Local energies for the quantum Fredrickson–Andersen model on two triangles that share a side

The bonds ⟨ij⟩ are 1–2, 1–3, 2–3, 2–4, 3–4. Each site is 0 or 1 (excited, at energy δ), and at least one is excited. A site flips with amplitude −g times its number of excited neighbours. Enclose the lowest eigenvalue E₀ for
  (a) g = 1; δ = 1
  (b) g = 1; δ = 3 on sites 1, 4 and −4 elsewhere
  (c) g = 3; δ = 8

Bounds are rounded outwards (lower ones down, upper ones up). Percentages come from the rounded numbers as printed.

(a) No off-diagonal element is positive, so by Perron–Frobenius some ground state is nonnegative and has every symmetry. Up to the site permutations (1 4) and (2 3), the amplitudes (with their weights) are ψ₁ on 1000 (2), ψ₂ on 0100 (2), ψ₃ on 1100 (4), ψ₄ on 1001 (1), ψ₅ on 0110 (1), ψ₆ on 1110 (2), ψ₇ on 1101 (2), ψ₈ on 1111 (1). The weight w counts the configurations that share an amplitude. H is symmetric for the squared norm Σ wψ², and ⟨H⟩ = Σ wψ(Hψ)/Σ wψ². On the amplitudes, H acts as
  (Hψ)₁ = ψ₁ − 2ψ₃
  (Hψ)₂ = ψ₂ − 2ψ₃ − ψ₅
  (Hψ)₃ = −ψ₁ − ψ₂ + 2ψ₃ − 2ψ₆ − ψ₇
  (Hψ)₄ = 2ψ₄ − 4ψ₇
  (Hψ)₅ = −2ψ₂ + 2ψ₅ − 4ψ₆
  (Hψ)₆ = −4ψ₃ − 2ψ₅ + 3ψ₆ − 2ψ₈
  (Hψ)₇ = −2ψ₃ − 2ψ₄ + 3ψ₇ − 3ψ₈
  (Hψ)₈ = −4ψ₆ − 6ψ₇ + 4ψ₈
The row sums are −1, −2, −3, −2, −4, −5, −4, −6, so E₀ ≥ −6 (Gershgorin).

For any positive ψ, the lowest level is a weighted average of the entry-by-entry ratios Hψ/ψ, as the overlap of ψ with that nonnegative ground state shows. So the least ratio is a lower bound (Barta), while ⟨H⟩ is an upper bound. ψ = (1, 2, 2, 2, 3, 3, 3, 4) gives Hψ = (−3, −5, −8, −8, −10, −13, −11, −14), with ratios of about −3, −2.5, −4, −4, −3.33, −4.33, −3.67, −3.5. The least gives E₀ ≥ −13/3 ≥ −4.3334, and ⟨H⟩ = (−6 − 20 − 64 − 16 − 30 − 78 − 66 − 56)/(2 + 8 + 16 + 4 + 9 + 18 + 18 + 16) = −48/13 ≤ −3.6923.

ψ = (4, 7, 9, 9, 12, 14, 13, 17) gives Hψ = (−14, −23, −34, −34, −46, −52, −48, −66), with ratios of about −3.5, −3.29, −3.78, −3.78, −3.83, −3.71, −3.69, −3.88. The least gives E₀ ≥ −66/17 ≥ −3.8824, and ⟨H⟩ = (−112 − 322 − 1224 − 306 − 552 − 1456 − 1248 − 1122)/(32 + 98 + 324 + 81 + 144 + 392 + 338 + 289) = −1057/283 ≤ −3.7349.

Hence −3.8824 ≤ E₀ ≤ −3.7349, a gap of 3.1% of the trial energy's depth below the best unsymmetrized configuration (at 1). Numerically (uncertified) E₀ ≈ −3.7383, so the lower bound has 98% of the slack.

(b) Now
  (Hψ)₁ = 3ψ₁ − 2ψ₃
  (Hψ)₂ = −4ψ₂ − 2ψ₃ − ψ₅
  (Hψ)₃ = −ψ₁ − ψ₂ − ψ₃ − 2ψ₆ − ψ₇
  (Hψ)₄ = 6ψ₄ − 4ψ₇
  (Hψ)₅ = −2ψ₂ − 8ψ₅ − 4ψ₆
  (Hψ)₆ = −4ψ₃ − 2ψ₅ − 5ψ₆ − 2ψ₈
  (Hψ)₇ = −2ψ₃ − 2ψ₄ + 2ψ₇ − 3ψ₈
  (Hψ)₈ = −4ψ₆ − 6ψ₇ − 2ψ₈
The row sums are 1, −7, −6, 2, −14, −13, −5, −12, so E₀ ≥ −14.

ψ = (1, 1, 1, 1, 5, 3, 1, 2) gives Hψ = (1, −11, −10, 2, −54, −33, −8, −22), with ratios 1, −11, −10, 2, −10.8, −11, −8, −11. The least gives E₀ ≥ −11, and ⟨H⟩ = (2 − 22 − 40 + 2 − 270 − 198 − 16 − 44)/(2 + 2 + 4 + 1 + 25 + 18 + 2 + 4) = −293/29 ≤ −10.1034.

ψ = (3, 18, 14, 3, 90, 52, 10, 31) gives Hψ = (−19, −190, −149, −22, −964, −558, −107, −330), with ratios of about −6.33, −10.56, −10.64, −7.33, −10.71, −10.73, −10.7, −10.65. The least gives E₀ ≥ −279/26 ≥ −10.7308, and ⟨H⟩ = (−114 − 6840 − 8344 − 66 − 86760 − 58032 − 2140 − 10230)/(18 + 648 + 784 + 9 + 8100 + 5408 + 200 + 961) ≤ −10.6972.

Hence −10.7308 ≤ E₀ ≤ −10.6972, a gap of 1.2% of the trial energy's depth below the best unsymmetrized configuration (at −8). Numerically E₀ ≈ −10.6996, so the lower bound has 93% of the slack.

(c) Now
  (Hψ)₁ = 8ψ₁ − 6ψ₃
  (Hψ)₂ = 8ψ₂ − 6ψ₃ − 3ψ₅
  (Hψ)₃ = −3ψ₁ − 3ψ₂ + 16ψ₃ − 6ψ₆ − 3ψ₇
  (Hψ)₄ = 16ψ₄ − 12ψ₇
  (Hψ)₅ = −6ψ₂ + 16ψ₅ − 12ψ₆
  (Hψ)₆ = −12ψ₃ − 6ψ₅ + 24ψ₆ − 6ψ₈
  (Hψ)₇ = −6ψ₃ − 6ψ₄ + 24ψ₇ − 9ψ₈
  (Hψ)₈ = −12ψ₆ − 18ψ₇ + 32ψ₈
The row sums are 2, −1, 1, 4, −2, 0, 3, 2, so E₀ ≥ −2.

ψ = (3, 5, 4, 3, 6, 5, 4, 5) gives Hψ = (0, −2, −2, 0, 6, 6, 9, 28), with ratios 0, −0.4, −0.5, 0, 1, 1.2, 2.25, 5.6. The least gives E₀ ≥ −1/2 = −0.5, and ⟨H⟩ = (−20 − 32 + 36 + 60 + 72 + 140)/(18 + 50 + 64 + 9 + 36 + 50 + 32 + 25) = 64/71 ≤ 0.9015.

ψ = (8, 14, 10, 7, 14, 11, 8, 9) gives Hψ = (4, 10, 4, 16, 8, 6, 9, 12), with ratios of about 0.5, 0.71, 0.4, 2.29, 0.57, 0.55, 1.125, 1.33. The least gives E₀ ≥ 2/5 = 0.4, and ⟨H⟩ = (64 + 280 + 160 + 112 + 112 + 132 + 144 + 108)/(128 + 392 + 400 + 49 + 196 + 242 + 128 + 81) = 139/202 ≤ 0.6882.

Hence 0.4 ≤ E₀ ≤ 0.6882, a gap of 3.9% of the trial energy's depth below the best unsymmetrized configuration (at 8). Numerically E₀ ≈ 0.6728, so the lower bound has 95% of the slack.